Entropy of a four-state model with anisotropic exclusions on the square lattice

Each site of the infinite square lattice is in one of the states a, b, c, d. Neighbours along x may not form the pairs ad, bd or cc, and neighbours along y may not form the pairs cc or dd, in either order. All allowed configurations have weight 1. Bound κ = lim Z^(1/N), where Z sums these weights on a rectangle of N sites with free boundaries. The entropy per site is ln κ.

Bounds are rounded outwards (lower ones down, upper ones up), and the gaps between them come from the printed numbers.

Let λₙ and μₙ be the growth factors of Z per row on an open strip and on a cylinder, with rows of n sites along y. Building Z column by column instead uses a matrix S that is symmetric, because the weights are mirror symmetric. Rayleigh's principle for S, with half of a strip as trial vector, gives κ^(n−m) ≥ λₙ/λₘ for odd m < n, and tr Sⁿ gives κⁿ ≤ μₙ for even n (Calkin–Wilf).

Each growth factor is the top eigenvalue of a transfer matrix T. Rows equivalent under spatial symmetry or exchanging a with b form one class, as do those joined by a slash, which continue alike. Entry (i, j) sums the weights of all rows of class j that can follow one of class i. Rows that are forbidden, or that nothing can follow, are left out.

Strip of 1, on a, c, d: T = [2 1 0; 2 0 1; 0 1 1] has the characteristic factor x³ − 3x² − x + 4, so λ₁ ≈ 2.8608.
Strip of 2, on aa/ab, ac, ad/cd: T = [4 4 0; 4 2 3; 0 2 3] has the characteristic factor x³ − 9x² + 4x + 48, so λ₂ ≈ 7.6597. Closing it changes nothing, so μ₂ = λ₂.
Strip of 3, on aaa/aab/aba, aac/abc, aad/abd, aca/acb, acd, ada/adb, adc, cac, cad, cdc, dad, dcd: T = [8 8 0 4 0 0 0 2 0 0 0 0; 8 4 4 4 2 0 0 0 2 0 0 0; 0 4 4 0 2 0 0 2 2 0 0 0; 8 8 0 0 0 4 4 2 0 1 0 0; 0 4 4 0 0 0 2 2 2 1 0 0; 0 0 0 4 0 4 4 0 0 1 0 0; 0 0 0 4 2 4 2 0 0 0 0 0; 8 0 8 4 4 0 0 0 0 0 2 1; 0 4 4 0 2 0 0 0 2 0 2 1; 0 0 0 4 4 4 0 0 0 0 0 1; 0 0 0 0 0 0 0 2 4 0 2 1; 0 0 0 0 0 0 0 2 4 1 2 0], so λ₃ ≈ 20.682.
Cylinder of 3, on aaa/aab, aac/abc, aad/abd/acd: T = [8 12 0; 8 8 8; 0 4 8] has the characteristic factor x² − 16x − 64, so μ₃ = 8 + 8√2 ≈ 19.314.
Cylinder of 4, on aaaa/aaab/aabb/abab, aaac/aabc/abac, aaad/aabd/aacd/abad/abcd, acac/acbc, acad/acbd, acdc, adad/adbd, adcd, cdcd: T = [16 32 0 8 0 0 0 0 0; 16 24 16 4 4 2 0 0 0; 0 8 16 4 4 2 0 0 0; 16 16 32 4 0 4 4 4 1; 0 8 16 0 4 2 4 4 1; 0 8 16 4 4 4 0 2 1; 0 0 0 4 8 0 4 4 1; 0 0 0 4 8 2 4 2 0; 0 0 0 4 8 4 4 0 1], so μ₄ ≈ 53.207.

Each eigenvalue lies between a Rayleigh quotient and the largest ratio (Tv)ᵢ/vᵢ of a positive vector (Collatz–Wielandt), and what follows uses those enclosures unrounded, or the exact values. The table takes the best m, and gives the least gap so far in ln κ over the entropy, Δ ≈ 0.992 per site. The time at n = 5 includes finding μ₅.
n | m | κ ≥ | κ ≤ | gap/Δ | time
2 | 1 | 2.6774 | 2.7677 | 3.3% | <0.01 s
3 | 1 | 2.6887 | – | 2.9% | <0.01 s
4 | 3 | 2.6970 | 2.7009 | 0.15% | <0.01 s
5 | 3 | 2.6972 | – | 0.14% | 0.02 s
6 | 5 | 2.69738 | 2.69768 | 0.011% | 0.08 s
7 | 5 | 2.69738 | – | 0.011% | 0.1 s
8 | 7 | 2.697391 | 2.697421 | 0.0011% | 2 s
9 | 7 | 2.697391 | – | 0.0011% | 2 s

Parity matters here: λ₃/λ₂ = 2.7002 exceeds κ and μ₃^(1/3) = 2.683 is below κ. Strips and cylinders with rows along x give 2.6938 ≤ κ ≤ 2.7024 up to n = 6.

Altogether 2.697391 ≤ κ ≤ 2.697421, so 0.992285 ≤ ln κ ≤ 0.992297. With activities exp(∓0.01) for state c, μ₈ gives κ ≤ 2.692120 and κ ≤ 2.702756. By convexity, with κ ≥ 2.697391, its share ρ of the sites obeys 0.1956 ≤ ρ ≤ 0.1987.